The Hartree–Fock weight in HGeF, from energy moments

HGeF lies in the yz plane, with z pointing from Ge to F and H on the +y side. It has Ge–H = 1.62 Å, Ge–F = 1.77 Å and ∠HGeF = 95°. Ĥ is the Coulomb Hamiltonian of 12 electrons (30 more are frozen) in 9 orbitals: 12a′² 13a′² 14a′² 5a″² 15a′² 16a′² of Hartree–Fock (RHF) in cc-pVDZ, and the 3 virtual combinations closest to the STO-3G space. Its rounded integrals define a finite-basis problem, not the continuum one. Energies are in mEh, with totals counted from E(RHF) = −2175.359 Eh. The Fock levels are 12a′ −1517 (87% on F), 13a′ −714 (49% on F), 14a′ −615 (90% on F), 5a″ −600 (95% on F), 15a′ −543 (39% on F), 16a′ −359 (69% on Ge), 6a″ 91 (95% on Ge), 17a′ 299 (80% on Ge) and 18a′ 397 (58% on Ge). Percentages are uncertified weights of orbitals on atoms and, below, of vectors in excitations i → a of the RHF determinant (only the largest are listed).

ψ is the lowest of 1316 ¹A′ states (in Cs), with energy E₀. Bound w = |⟨Φ|ψ⟩|², for the RHF determinant Φ, from its Lanczos coefficients a_k (diagonal) and b_k, which encode its energy moments, and a sharp floor under the second level. Bounds are rounded outwards. Widths are taken from the printed bounds; other table entries, intermediate steps and diagnostics use unrounded values.

As exceptions, (V/D)², the share of the variance and the share of the slack come from the printed numbers.

The second ¹A′ level (70% 5a″ → 6a″), rounded down, is β = 296. A verified Cholesky factorization of Ĥ − β plus a rank-one term proves that only ψ lies below it (this step needs the whole matrix, and is not timed below). So w is Φ's whole weight below 296. These are the heaviest excitations in ψ, each with the norm V and mean energy D of its part of ĤΦ, and the first-order weight (V/D)² (all uncertified):
excitation | coupling V | energy D | (V/D)² | weight in ψ
16a′² → 6a″² | 37 | 402 | 0.0085 | 0.0053
16a′² → 18a′² | 67 | 1046 | 0.0041 | 0.0041
13a′ 16a′ → 6a″² | 39 | 745 | 0.0027 | 0.0030
15a′ 16a′ → 6a″² | 31 | 620 | 0.0025 | 0.0030
5a″ 15a′ → 6a″ 17a′ | 54 | 1147 | 0.0022 | 0.0023

Their V² make up 19% of the variance, b₁² = 240.63². With a₁ = 0, Cantelli's inequality gives w ≥ 296²/(296² + 240.63²) ≈ 0.602. Next, a₂ = 1501.08, so the Ritz values are 750.54 ∓ √(750.54² + 240.63²) = −37.63 and 1538.71. As E₀ is below the first, averaging (Ĥ − 1538.71)² in Φ gives w ≤ (240.63² + 1538.71²)/1576.34² ≈ 0.977 (Gauss). For the other side, the pivots of the Lanczos matrix minus β start from d₁ = −296, with d₂ = 1501.08 − 296 + 240.63²/296 = 1400.7. Closing the chain with a* = β + b₂²/d₂ = 296 + 842.72²/1400.7 = 803.0 makes β an eigenvalue, with the levels −75.4, 296 and 2083.5 (Gauss–Radau) and the lowest eigenvector (1, −0.3133, 0.3006). No spectrum with these moments has less weight below β (Chebyshev–Markov–Stieltjes), so w ≥ 1/(1 + 0.3133² + 0.3006²) ≈ 0.841.

Repeating this for 10 steps (11 ms to find a_k and b_k), the lowest levels also enclose E₀ (Lehmann, Ritz). The last column uses the uncertified w = 0.95102:
k | a_k | b_k | d_k | a* | E₀ ≥ | E₀ ≤ | w ≥ | w ≤ | width/(1 − w)
1 | 0 | 241 | −296 | 100 | −195.7 | 0 | 0.602 | 1 | 8.1
2 | 1501 | 843 | 1401 | 803 | −75.4 | −37.6 | 0.841 | 0.977 | 2.8
3 | 2784 | 1433 | 1981 | 1333 | −56.0 | −44.7 | 0.911 | 0.964 | 1.1
4 | 4097 | 2302 | 2764 | 2213 | −51.1 | −46.5 | 0.934 | 0.959 | 0.51
5 | 5242 | 2884 | 3029 | 3042 | −49.6 | −47.3 | 0.942 | 0.957 | 0.31
6 | 6495 | 3266 | 3453 | 3385 | −49.0 | −47.7 | 0.9463 | 0.9542 | 0.16
7 | 7152 | 2996 | 3767 | 2678 | −48.54 | −48.01 | 0.9488 | 0.9530 | 0.086
8 | 6025 | 3473 | 3347 | 3901 | −48.41 | −48.12 | 0.9499 | 0.9524 | 0.051
9 | 7178 | 3294 | 3277 | 3607 | −48.34 | −48.19 | 0.9504 | 0.9519 | 0.031
10 | 6410 | 2926 | 2804 | 3349 | −48.310 | −48.233 | 0.95071 | 0.95152 | 0.017

At k = 3, 76% of the slack is in the lower bound, whose spectrum puts 0.068 at 296. The true second level has 0.0026, and the heaviest excited levels have 0.0030 at 346 (65% 16a′² → 6a″²), 0.0037 at 715 (30% 16a′² → 17a′²) and 0.0028 at 956 (24% 16a′² → 18a′²), uncertified. Lowering β to 124 or 21 would leave w ≥ 0.803 or 0.429. Knowing E₀ = −48.28 would give Eckart's w ≥ 296/344.28 ≈ 0.859, and Gordon's w ≤ 1/(1 + (48.28/240.63)²) ≈ 0.962, and then [0.933, 0.955] at k = 2, [0.9462, 0.9530] at k = 3 and [0.9490, 0.9520] at k = 4.

Varying Ge–F, with new orbitals each time:
Ge–F | b₁ | a₂ | b₂ | β | w ≥ (Cantelli) | w at k = 2 | w later | heaviest excitation
1.77 Å | 241 | 1501 | 843 | 296 | 0.602 | [0.841, 0.977] | [0.9488, 0.9530] at k = 7 | 0.53% 16a′² → 6a″²
2.10 Å | 227 | 1240 | 696 | 193 | 0.418 | [0.754, 0.970] | [0.9386, 0.9419] at k = 9 | 0.60% 13a′ 16a′ → 6a″²
2.40 Å | 216 | 1098 | 593 | 132 | 0.272 | [0.673, 0.966] | [0.9283, 0.9329] at k = 10 | 0.62% 13a′ 16a′ → 6a″²
2.80 Å | 206 | 1010 | 510 | 84 | 0.142 | [0.576, 0.964] | [0.9167, 0.9201] at k = 13 | 2.0% 16a′² → 17a′²

So w falls at each step from 1.77 Å to 2.80 Å.